Ranking 4 shapes of H₇⁶⁺

Shape I: Sites 1–7 are fixed at (0,2,2), (1,1,1), (2,0,0), (2,0,2), (2,2,2), (3,1,1) and (4,2,2), in units of 1.8/√3.
Shape II: Sites 1–7 are fixed at (0,2,1), (1,1,0), (1,3,0), (2,0,1), (3,1,0), (3,3,0) and (4,2,1), in units of 1.8/√3.
Shape III: Sites 1–7 are fixed at (0,1,1), (1,0,2), (1,2,0), (1,2,2), (2,1,1), (2,3,1) and (3,2,2), in units of 1.8/√3.
Shape IV: Sites 1–7 are fixed at (0,1,1), (1,0,2), (1,2,0), (2,1,1), (3,0,2), (3,2,2) and (4,1,1), in units of 1.8/√3.
Each site holds a proton. An electron in ℝ³ has H = −½Δ − Σ Zᵢ/rᵢ in atomic units, Zᵢ being the 7 charges and rᵢ its distances to them. How do I, II, III and IV rank by the ground energy E, and by E + U with the nuclear repulsion U?

Bounds are rounded outwards (lower ones down, upper ones up). Differences and the percentage come from the printed bounds.

First, each one's point group, its repulsion, and the upper bound from an atomic orbital exp(−Zᵢrᵢ) on the best site:
I (Cs): U = 8/1.8 + 5/√4.32 + 3/√8.64 + 2/√11.88 + 2/3.6 + 1/√17.28 is in [9.2470, 9.2471]. Site 2 feels the potential 4/1.8 + 1/2.08 + 1/3.45 ≈ 2.99, and gives E ≤ −3.29.
II (Cs): U = 6/1.8 + 4/√4.32 + 4/√8.64 + 6/√11.88 + 1/√17.28 is in [8.6000, 8.6001]. Site 2 feels the potential 2/1.8 + 2/2.08 + 1/2.94 + 1/3.45 ≈ 2.70, and gives E ≤ −3.06.
III (Cs): U = 10/1.8 + 5/√4.32 + 4/√8.64 + 2/√11.88 is in [9.9022, 9.9023]. Site 5 feels the potential 4/1.8 + 2/2.08 ≈ 3.18, and gives E ≤ −3.46.
IV (C₁): U = 8/1.8 + 4/√4.32 + 3/√8.64 + 4/√11.88 + 1/3.6 + 1/√17.28 is in [9.0684, 9.0685]. Site 4 feels the potential 4/1.8 + 2/2.08 ≈ 3.18, and gives E ≤ −3.46.

By Lieb's monotonicity theorem, E can't fall if none of the 21 distances shrinks.
E(III) ≤ E(IV): sending III's sites 1–7 to IV's 1, 2, 3, 5, 4, 7, 6 stretches R₁₄ from 1.8 to 3.45, R₁₆ from 2.94 to 4.16, R₃₄ from 2.08 to 3.6 and R₃₆ from 1.8 to 3.45.

Write E = −k²/2. Relative to −½Δ + k²/2, each k/rᵢ has the eigenvalue 1/n on the nth shell of Sturmians (hydrogen orbitals with exponent k) about its site. Raising these to 1/(N+1) past shell N can only strengthen the attraction, and dropping them only weaken it, so finite matrices enclose E (Birman–Schwinger). The table has these enclosures, and how many of the 6 pairs they order.
N | I | II | III | IV | by E | by E+U | time
2 | [−4.78, −2.34] | [−4.69, −2.05] | [−4.82, −2.49] | [−4.75, −2.23] | 0 | 0 | 0.2 s
4 | [−3.88, −3.53] | [−3.56, −3.18] | [−4.04, −3.80] | [−3.78, −3.42] | 2 | 3 | 0.2 s
6 | [−3.829, −3.785] | [−3.491, −3.438] | [−4.005, −3.974] | [−3.723, −3.680] | 6 | 6 | 0.5 s
8 | [−3.821, −3.804] | [−3.481, −3.461] | [−3.998, −3.984] | [−3.715, −3.698] | 6 | 6 | 2.3 s

With the best bounds above, the differences in E are I − III in [0.163, 0.194], IV − I in [0.089, 0.123] and II − IV in [0.217, 0.254]. So III < I < IV < II. The widest enclosure is 4.0% of the least difference between III and II, 0.503. The single orbitals wrongly put IV below I. The differences in E + U are IV − II in [0.214, 0.252], I − IV in [0.055, 0.090] and III − I in [0.461, 0.493]. So II < IV < I < III.